A lower bound from overlapping impurity models for a 12-site piece of the triangular lattice in the Hubbard model

The sites, with one orbital each, lie on a triangular grid:

     1
   2   3           4
 5   6   7   8   9  10
          11  12

The 19 nearest-neighbour bonds are 1–2–3, 5–6–7–8–9–10, 11–12, 1–3, 2–5, 2–6, 3–6, 3–7, 4–9, 4–10, 7–11, 8–11, 8–12 and 9–12. The Hamiltonian is H = −t Σ hᵢⱼ + U Σ nᵢ↑nᵢ↓, where hᵢⱼ = Σσ (c†ᵢσ cⱼσ + h.c.) hops along a bond. Here t = 1 and U = 2, so energies are in units of t.

We bound E₀, the lowest energy of this finite lattice model with 10 electrons, by writing H as small impurity models plus free electrons.

Bounds are rounded outwards (lower ones down, upper ones up). Gaps and their percentages come from the printed numbers.

The one-electron levels are −3.462, −2.879, −1.753, −0.618, −0.518, 0.497, 0.847, 1, 1.428, 1.618, 1.840 and 2, so 10 free electrons close a shell below a gap of 1.015. The best determinant found gives −14.153 and a Lanczos vector of spin 0 over 627,264 determinants gives E₀ ≤ −14.731. The difference, 0.578, serves as the correlation energy.

Let P be the spin-summed density matrix of free electrons at a temperature τ. For τ = 0.2, the best of seven tried for single sites, the chemical potential is 0.01 and the occupations, each rounded from its full value, are over 1.99 (×3), 1.92, 1.87, 0.16, 0.03, 0.01 and under 0.01 (×4). In P, site i is tied to just one other orbital, its bath fᵢ ∝ Σ Pᵢⱼcⱼ over j ≠ i. Since 2n↑n↓ = (n − 1)² + (n − 1), we take from H, for each site, the two-orbital piece (nᵢ − 1)² − vΣσ(c†ᵢσfᵢσ + h.c.) + a(nᵢ − 1) + b(Σσ f†ᵢσfᵢσ − 1), with fᵢ normalized. What remains has no interaction, and the lowest energies of all the parts add up to a lower bound, although the fᵢ overlap. A piece's lowest energy is taken over all electron numbers. Below, fᵢ is row i of 100P, rounded and without its smallest entries, for the first of the equivalent sites; v, a and b are tuned; and the slack is the piece's mean in the symmetry-averaged trial state less its bound.

sites | fᵢ ∝ | v | a | b | energy ≥ | slack
1, 5 | 61c₃ + 54c₂ − 31c₅ − 24c₆ − 20c₇ + 14c₁₂ + 6c₉ − 6c₁₁ − 5c₄ − 5c₁₀ − 3c₈ | 0.34 | 0.36 | 0.21 | −0.3475 | 0.071
2 | 54c₁ + 54c₅ + 35c₃ + 35c₆ − 20c₇ + 15c₁₂ − 10c₁₁ + 8c₉ − 5c₄ − 5c₈ − 5c₁₀ | 0.59 | 0.88 | 0.44 | −0.8151 | 0.051
3, 6 | 61c₁ + 48c₇ + 35c₂ + 29c₆ − 24c₅ − 18c₁₂ + 6c₄ − 6c₉ + 6c₁₀ | 0.36 | 0.27 | −0.16 | −0.4066 | 0.084
4, 10 | 73c₁₀ + 53c₉ − 17c₁₁ − 12c₁₂ + 6c₃ + 6c₆ − 5c₁ − 5c₂ − 5c₅ − 5c₈ + 4c₇ | 0.46 | 0.62 | 0.06 | −0.6020 | 0.035
7 | 48c₃ + 48c₆ + 44c₁₁ + 33c₈ − 20c₁ − 20c₂ − 20c₅ − 17c₁₂ − 14c₉ + 4c₄ + 4c₁₀ | 0.56 | 0.59 | 0.46 | −0.7342 | 0.062
8 | 57c₁₂ + 54c₁₁ + 33c₇ + 32c₉ − 5c₂ − 5c₄ − 5c₁₀ − 3c₁ − 3c₅ | 0.52 | 0.68 | −0.17 | −0.7842 | 0.040
9 | 53c₄ + 53c₁₀ + 43c₁₂ + 32c₈ − 14c₇ + 8c₂ + 6c₁ − 6c₃ + 6c₅ − 6c₆ + 4c₁₁ | 0.71 | −0.04 | −0.68 | −1.0744 | 0.051
11 | 54c₈ + 44c₇ + 43c₁₂ − 17c₄ − 17c₁₀ − 10c₂ − 6c₁ − 6c₅ + 4c₉ | 0.48 | 0.27 | −0.62 | −0.7350 | 0.060
12 | 57c₈ + 43c₉ + 43c₁₁ − 18c₃ − 18c₆ − 17c₇ + 15c₂ + 14c₁ + 14c₅ − 12c₄ − 12c₁₀ | 0.26 | 0.55 | 0.15 | −0.2470 | 0.102

The 12 pieces add up to at least −7.1021. H's one-body matrix less theirs has eigenvalues e = −2.9032, −1.6554, −0.6192, −0.3741, −0.3687, −0.3650, −0.3545, −0.3452, −0.2539, 0.3734, 0.6778 and 0.9583, and the remainder is Σ e(n − 1) over those orbitals, plus (U/2)(10 − 12) = −2. With 10 electrons Σ e(n − 1) is at least −6.612, so E₀ ≥ −2 − 6.612 − 7.1021 = −15.7141. The 12 pieces' slacks add up to 0.746, which is 76% of the 0.9831 between this and the upper bound. The pieces take so much hopping that the gap at the Fermi level shrinks from 1.015 to almost nothing in the remainder.

With P unrounded, τ sets how far the baths reach. A piece can also be a bond with its baths (orthogonalized to it and each other), any one-body terms and tuned shares of U. Each bound is found and verified in about 0.2 s for sites and 1.2 s for bonds, and gaps are shares of the correlation energy.

τ | neighbours' share of Σ Pᵢⱼ², i ≠ j | E₀ ≥ from 12 sites | gap | E₀ ≥ from 19 bonds | gap
0.1 | 85% | −15.662 | 161% | −15.111 | 66%
0.2 | 87% | −15.658 | 160% | −15.109 | 65%
0.3 | 90% | −15.687 | 165% | −15.123 | 68%
0.5 | 95% | −15.835 | 191% | −15.145 | 72%
0.7 | 97% | −15.927 | 207% | −15.160 | 74%
1 | 99% | −15.956 | 212% | −15.176 | 77%
2 | 99.9% | −16.062 | 230% | −15.224 | 85%

Without baths, the bounds and gaps are −18.412 (637%) for sites, −17.436 (468%) for bonds, −16.171 (249%) for triples and −15.644 (158%) for connected sets of four. At best, −15.109 ≤ E₀ ≤ −14.731. At other U, the best of those temperatures give:

U | best determinant | E₀ ≤ | τ | E₀ ≥ from sites | gap | τ | E₀ ≥ from bonds | gap
0.5 | −17.3762 | −17.4125 | 0.1 | −17.4777 | 180% | 0.1 | −17.4367 | 67%
1 | −16.298 | −16.443 | 0.1 | −16.699 | 177% | 0.1 | −16.540 | 67%
4 | −10.438 | −12.209 | 0.7 | −14.571 | 133% | 1 | −13.225 | 57%
8 | −7.265 | −9.706 | 1 | −13.340 | 149% | 2 | −11.287 | 65%